Two-electron density-matrix bounds for triplet VS⁺, (8e, 9o)

The bond length is set to 2.01 Å. H is the Coulomb Hamiltonian of 8 electrons in the 9 natural orbitals of a ³A₂ CASSCF/cc-pVTZ solution, with 15 inner orbitals (9 a₁, 3 b₁, 3 b₂) kept full. This finite model is defined by its integrals in double precision, and its lower bounds say nothing about the continuum.

Orbitals (C2v labels; main atomic weights; outer means beyond the valence shells):
1 (a₁): σ; S 3p 74%, V 3d 24%
2 (b₁), 3 (b₂): π; S 3p 72%, V 3d 27%
4 (a₂), 5 (a₁): V 3dδ
6 (b₁), 7 (b₂): π*; V 3d 71%, S 3p 27%
8 (a₁): σ*; V 3d 66%, S 3p 25%
9 (a₁): outer V dδ

The determinant Φ with occupations |222110000⟩ and unpaired spins up lies at −1340.1107 hartree. E is H's lowest triplet eigenvalue, in millihartree (mEh) from there, and −E will be called the correlation energy. How closely does each positivity condition bound E, and what does it forbid?

Energy bounds are rounded outwards (lower ones down, upper ones up). The gaps and percentages that follow come from the printed numbers, and are rounded down where marked ≥.

⟨H⟩ is linear in the one- and two-electron density matrices (the moments), so its minimum under conditions that every state obeys is a lower bound, here certified in interval arithmetic. The minimizing moments are called the optimum. With annihilators a, occupations n = a†a and their total N, ⟨B†B⟩ ≥ 0 for any linear combination B of monomials aa (D), a†a† (Q) or a†a (G). For aaa (T1) or a†aa (T2), the three-electron terms cancel in ⟨B†B + BB†⟩ ≥ 0. With S_z = S = 1, the sum rules are ⟨X(N↑ − 5)⟩ = ⟨X(N↓ − 3)⟩ = ⟨XS₊⟩ = 0 for X = 1 or a†a. They fix 10 ↑↑, 15 ↑↓ and 3 ↓↓ electron pairs, and 6, 24 and 15 hole pairs. The 1,279 distinct moments fill blocks of these sizes.
operators | A₁ | A₂ | B₁ | B₂
D, Q, ΔS_z = 0 | 25 | 16 | 20 | 20
D, Q, ΔS_z = ±1 | 8 | 8 | 10 | 10
G, ΔS_z = 0 | 50 | 32 | 40 | 40
G, ΔS_z = ±1 | 25 | 16 | 20 | 20
T1, ΔS_z = ±1/2 | 80 | 80 | 82 | 82
T1, ΔS_z = ±3/2 | 16 | 24 | 22 | 22
T2, ΔS_z = ±1/2 | 276 | 249 | 264 | 264
T2, ΔS_z = ±3/2 | 80 | 80 | 82 | 82

H couples Φ by V = 25 mEh to a function with occupations |212111000⟩ that lies Δ = 174 above it, so those two alone reach about Δ/2 − √(V² + Δ²/4) = −3.5. Full CI (1,904 ³A₂ functions) gives a state Ψ with the leading weights |222110000⟩ 0.788, |212111000⟩ 0.027, |221110100⟩ 0.027, |211111100⟩ 0.025, |112111010⟩ 0.021, |121110110⟩ 0.021 and occupations 1.902, 1.866, 1.866, 0.995, 0.988, 0.137, 0.137, 0.101, 0.007. Ψ proves E ≤ −171.96 and is numerically exact, so a lower bound's gap to that is its own slack. Among cheaper upper bounds, CISD (146 functions) gives −141, CISDT (624 functions) gives −161.2 and CISDTQ (1,335 functions) gives −166.7, with excitations counted by orbital occupations.

In the ladder, Pauli caps each spin orbital at one electron. An eigenvalue is the least value of a condition's mean square over B with coefficients of norm 1, and the last column has those below −10⁻⁵ of the next two conditions, at each optimum.
conditions | E ≥ | gap | gap over −E | seconds | eigenvalues
D | −3746 | 3574.04 | 2078% | 0.9 | Q −3.0, G −8.8
D+Pauli | −3539 | 3367.04 | 1958% | 0.9 | Q −1.0, G −5.1
DQ | −1564 | 1392.04 | 810% | 0.9 | G −2.2, T1 −0.49
DG | −192.2 | 20.24 | 12% | 1.3 | Q −0.059, T1 −0.067
DQG | −187.55 | 15.59 | 9.1% | 1.4 | T1 −0.016, T2 −0.029
DQG+T1 | −183.39 | 11.43 | 6.6% | 2.6 | T2 −0.0086
DQG+T2 | −175.16 | 3.20 | 1.9% | 18 | T1 −0.00024
DQG+T1+T2 | −175.15 | 3.19 | 1.9% | 20 | –

D alone lets orbital 5 [V 3dδ] hold 3.66 electrons, and Pauli closes 5.8% of the D gap.

The D+Pauli optimum violates Q, for example on orbitals 4, 5 [V 3dδ]. For B = a†₄↑a†₅↓, B†B = (1−n₄↑)(1−n₅↓) = 1 − n₄↑ − n₅↓ + n₄↑n₅↓ has the mean 0.023 in Ψ, but −0.923 in that optimum. In all, Q closes 59% of the D+Pauli gap. Imposing this inequality alone gives E ≥ −3509, or 1.5% of the gain from Q. All of Q on these 2 orbitals gives E ≥ −3413, or 6.4% of that gain.

The DQ optimum violates G, for example on orbitals 1 [σ] and 4 [V 3dδ]. For B = a†₄↑a₁↓, B†B = n₁↓(1−n₄↑) = n₁↓ − n₁↓n₄↑ has the mean 0.019 in Ψ, but −0.675 in that optimum. In all, G closes 99% of the DQ gap. Imposing this inequality alone gives E ≥ −1560, or 0.3% of the gain from G. All of G on these 2 orbitals gives E ≥ −1555, or 0.7% of that gain.

The DG optimum violates Q, for example on orbitals 4, 5 [V 3dδ]. For B = a†₄↑a†₅↑, B†B = (1−n₄↑)(1−n₅↑) = 1 − n₄↑ − n₅↑ + n₄↑n₅↑ has the mean 0.004 in Ψ, but −0.033 in that optimum. In all, Q closes 23% of the DG gap. Imposing this inequality alone gives E ≥ −191.72, or 10% of the gain from Q. All of Q on these 2 orbitals gives E ≥ −191.72, or 10% of that gain.

The DQG optimum violates T1, for example on orbitals 4, 5 [V 3dδ] and 6, 7 [π*]. Take B₁ = a₇↑a₆↑a₄↓ and B₂ = a₅↑a₄↓a₄↑ (braces are anticommutators).
rounded mean of | Ψ | DQG
{B₁†, B₁} = n₄↓n₆↑n₇↑ + (1−n₄↓)(1−n₆↑)(1−n₇↑) = 1 − n₄↓ − n₆↑ − n₇↑ + n₄↓n₆↑ + n₄↓n₇↑ + n₆↑n₇↑ | 0.838 | 0.807
{B₂†, B₂} = n₄↑n₄↓n₅↑ + (1−n₄↑)(1−n₄↓)(1−n₅↑) | 0.004 | 0.003
{B₁†, B₂} = −[n₄↓ + (1−n₄↓)]a†₆↑a†₇↑a₅↑a₄↑ = −a†₆↑a†₇↑a₅↑a₄↑ | 0.054 | 0.113
In the last column the cross term's size exceeds the Cauchy–Schwarz limit √(0.807×0.003) = 0.049. For B = B₁ − 5B₂, ⟨B†B + BB†⟩ = 0.807 + 25×0.003 − 10×0.113 = −0.248, against 0.398 in Ψ. In all, T1 closes 27% of the DQG gap. Imposing this 2×2 block alone gives E ≥ −187.30, or 6.0% of the gain from T1. All of T1 on these 4 orbitals gives E ≥ −187.06, or 12% of that gain.

The DQG optimum violates T2, for example on orbitals 1 [σ], 4 [V 3dδ] and 8 [σ*]. For B = a†₄↑a₈↓a₁↓, {B†, B} = n₁↓(1−n₄↑)n₈↓ + (1−n₁↓)n₄↑(1−n₈↓) = n₄↑ − n₁↓n₄↑ + n₁↓n₈↓ − n₄↑n₈↓ has the mean 0.005 in Ψ, but −0.005 in that optimum. In all, T2 closes 79% of the DQG gap. Imposing this inequality alone gives E ≥ −187.53, or 0.2% of the gain from T2. All of T2 on these 3 orbitals gives E ≥ −187.50, or 0.4% of that gain.

The DQG+T1 optimum violates T2, for example on orbitals 4 [V 3dδ] and 9 [outer V dδ]. For B = a†₉↑a₉↓a₄↑, {B†, B} = n₄↑(1−n₉↑)n₉↓ + (1−n₄↑)n₉↑(1−n₉↓) = n₉↑ − n₄↑n₉↑ + n₄↑n₉↓ − n₉↑n₉↓ has the mean 0.0004 in Ψ, but −0.0002 in that optimum. In all, T2 closes 72% of the DQG+T1 gap. Imposing this inequality alone gains next to nothing. All of T2 on these 2 orbitals gains next to nothing.

The optima's moments, here and above, are uncertified. In this selection, n with no arrow counts both spins, and S is an orbital's spin.
rounded mean of | Ψ | DQG+T1+T2 | DQG+T1 | DQG | DQ
n₁ | 1.902 | 1.893 | 1.888 | 1.885 | 1.107
n₂, n₃ | 1.866 | 1.857 | 1.844 | 1.839 | 1.011
n₄ | 0.995 | 0.993 | 0.987 | 0.974 | 1.000
n₅ | 0.988 | 0.988 | 0.984 | 0.979 | 0.964
n₆, n₇ | 0.137 | 0.148 | 0.166 | 0.176 | 0.818
n₈ | 0.101 | 0.111 | 0.115 | 0.123 | 0.834
n₉ | 0.007 | 0.006 | 0.008 | 0.009 | 0.438
a†₆↑a†₆↓a₂↓a₂↑ | −0.127 | −0.129 | −0.146 | −0.152 | −0.052
a†₈↑a†₈↓a₁↓a₁↑ | −0.098 | −0.098 | −0.112 | −0.113 | −0.087
a†₈↑a†₈↓a₂↓a₂↑ | −0.013 | −0.013 | −0.016 | −0.021 | 0.000
S₄·S₅ | 0.246 | 0.246 | 0.243 | 0.236 | 0.048
S₁·S₈ | −0.034 | −0.038 | −0.038 | −0.039 | 0.025

So −175.15 ≤ E ≤ −171.96. CISD provably holds at least 141/187.55 ≥ 75.1% of the correlation energy by DQG, and 141/175.15 ≥ 80.5% by DQG+T1+T2.